Band minimum with anisotropic spin–orbit coupling, in a square lattice with plane group p4mm

A spin-½ particle in the infinite plane has H = p² + 1.5 p₁σy − 0.75 p₂σx + V, where p₁ and p₂ are the components of −i∇ along ∇x and across it (on the side of ∇y), and

V = −0.5 C₁ + 0.6 C₂ + 0.2 C₃
C₁ = cos x + cos y
C₂ = cos x cos y
C₃ = cos 3x cos y + cos x cos 3y

Lengths are in units of a/2π and energies of (2πħ/a)²/2m, for a square of side a. Reciprocal vectors G = (h, j) have integer entries, and |G|² = h² + j². Bound its least energy E₁ over all Bloch vectors.

Bounds are rounded outwards (lower ones down, upper ones up), and squared distances are rounded up. Percentages come from the printed numbers.

Term by term V ≥ −(0.5×2 + 0.6×1 + 0.2×2) = −2, and subdividing the cell proves V ≥ v = −1.01. First bound E₀, the least energy of p² + V, whose eigenfunction is positive and so fully symmetric.

function | t = p² | mean square
f₁ = 1 | 0 | 1
f₂ = cos x + cos y | 1 | 1
f₃ = cos x cos y | 2 | 1/4
f₄ = cos 2x + cos 2y | 4 | 1
f₅ = cos 2x cos y + cos x cos 2y | 5 | 1/2
f₆ = cos 3x + cos 3y | 9 | 1
f₇ = cos 3x cos y + cos x cos 3y | 10 | 1/2
f₈ = cos 3x cos 2y + cos 2x cos 3y | 13 | 1/2
f₉ = cos 4x cos y + cos x cos 4y | 17 | 1/2

C₁f₁ = f₂
C₂f₁ = f₃
C₃f₁ = f₇
Vf₁ = −0.5 f₂ + 0.6 f₃ + 0.2 f₇
C₁f₂ = f₁ + 2 f₃ + (1/2) f₄
C₂f₂ = (1/2) f₂ + (1/2) f₅
C₃f₂ = (1/2) f₅ + (1/2) f₆ + (1/2) f₈ + (1/2) f₉
Vf₂ = −0.5 f₁ + 0.3 f₂ − f₃ − 0.25 f₄ + 0.4 f₅ + 0.1 f₆ + 0.1 f₈ + 0.1 f₉

Orthogonal to f₁ and f₂, p² + V ≥ t + v ≥ 2 − 1.01 = 0.99. So E = −0.191 is a lower bound if the Schur complement of p² + V − E on f₁ and f₂ is nonnegative. Each other function lowers that by at most the product of its couplings over t + v − E, which leaves [[a, b], [b, c]], with
a = 0.191 − 0.09/1.181 − 0.02/9.181 ≥ 0.1126
c = 1.491 − 0.25/1.181 − 0.0625/3.181 − 0.08/4.181 − 0.01/8.181 − 0.005/12.181 − 0.005/16.181 ≥ 1.2385
|b| = |−0.5 + 0.15/1.181| ≤ 0.373
As a > 0 and ac ≥ b², E₀ ≥ −0.191. From above, f₁ + u f₂ has energy (−u + 1.3 u²)/(1 + u²), and u = 0.34 gives E₀ ≤ −0.170. More functions give −0.1843 ≤ E₀ ≤ −0.1842.

Without V the least energy is min [p² − 1.5 |p|] = −0.5625, so E₁ ≥ −1.573. Multiplying the minimizing spinor plane wave by that eigenfunction gives E₁ ≤ E₀ − 0.5625 ≤ −0.746. Completing squares, H = (p₁ + 0.75σy)² + (p₂ − 0.375σx)² − 0.703125 + V. A gauge field, even a matrix one, can't bring the kinetic energy below that of the spinor's modulus, so this diamagnetic inequality gives E₁ ≥ E₀ − 0.703125 ≥ −0.888. Or give a share s of p² to the spin terms and the rest to V, and add the two parts' least energies. These rows include the best of s = 0.1, 0.2, …, 0.9:

s | spin part ≥ | lattice part ≥ | E₁ ≥
0.7 | −0.804 | −0.314 | −1.118
0.9 | −0.625 | −0.430 | −1.055

V's symmetries that keep the two axes, with the spin turned to match, and time reversal leave 1/4 of the zone, a quadrilateral with corners Γ = (0, 0), X = (1/2, 0), X′ = (0, 1/2) and M = (1/2, 1/2). Keep 138 spinor waves, and use H ≥ p² − 1.5 |p| − 1.01 on the rest, with |p| ≥ |G| − max |k|, in a Schur complement at energy 0.5, to get a lower matrix. Cut the domain into cells, and let μ be the lower matrix's least eigenvalue at k, which is at most the lowest band there. For any point c, μ − |k − c|² is concave in k, so its least value at the corners bounds the whole cell. With rounded entries, eight triangles give E₁ ≥ −0.763:

corners | μ there | c | squared distance to c | least difference
Γ, X′, (1/4, 1/4) | −0.704, −0.614, −0.730 | (0.14, 0.16) | 0.046, 0.136, 0.021 | −0.751
Γ, (1/4, 0), (1/8, 1/8) | −0.704, −0.757, −0.736 | (0.23, 0.02) | 0.054, 0.001, 0.023 | −0.759
(1/8, 1/8), (1/4, 0), (1/4, 1/4) | −0.736, −0.757, −0.730 | (0.25, 0.07) | 0.019, 0.005, 0.033 | −0.763
(1/4, 0), (3/8, 1/8), (1/4, 1/8) | −0.757, −0.740, −0.750 | (0.27, 0.03) | 0.002, 0.021, 0.010 | −0.761
(1/4, 0), X, (3/8, 1/8) | −0.757, −0.708, −0.740 | (0.28, 0.03) | 0.002, 0.050, 0.019 | −0.759
(1/4, 1/8), (3/8, 1/8), (1/4, 1/4) | −0.750, −0.740, −0.730 | (0.27, 0.12) | 0.001, 0.012, 0.018 | −0.752
(1/4, 1/4), X′, M | −0.730, −0.614, −0.650 | (0.29, 0.3) | 0.005, 0.125, 0.085 | −0.739
(1/4, 1/4), X, M | −0.730, −0.708, −0.650 | (0.4, 0.19) | 0.027, 0.047, 0.107 | −0.757

Ritz's value at (1/4, 0) gives E₁ ≤ −0.756752. The slack is the distance to the best upper bound, as a share of E₀ − E₁ ≈ 0.573. Now bisect the worst cell repeatedly, each half keeping its parent's bound if that is better. Here the corner values and distances aren't rounded.

method | E₁ ≥ | slack | time
diamagnetic | −0.888 | 23% | –
sharing, s = 0.9 | −1.055 | 52% | –
two triangles | −0.806 | 8.6% | 33 ms
eight triangles | −0.7619 | 0.90% | 0.2 s
30 triangles | −0.756847 | 0.017% | 0.7 s

So −0.756847 ≤ E₁ ≤ −0.756752. At Γ the band is at least −0.704, so the minimum isn't there. The spin terms gain between 1.01 and 1.02 times what they do without V. At other couplings:

spin–orbit terms times | E₀ − E₁ | without V | a near-best k
0.5 | [0.144, 0.145] | 0.141 | (0.37, 0)
1 | [0.572, 0.573] | 0.563 | (0.25, 0)
1.5 | [1.279, 1.280] | 1.266 | (0.12, 0)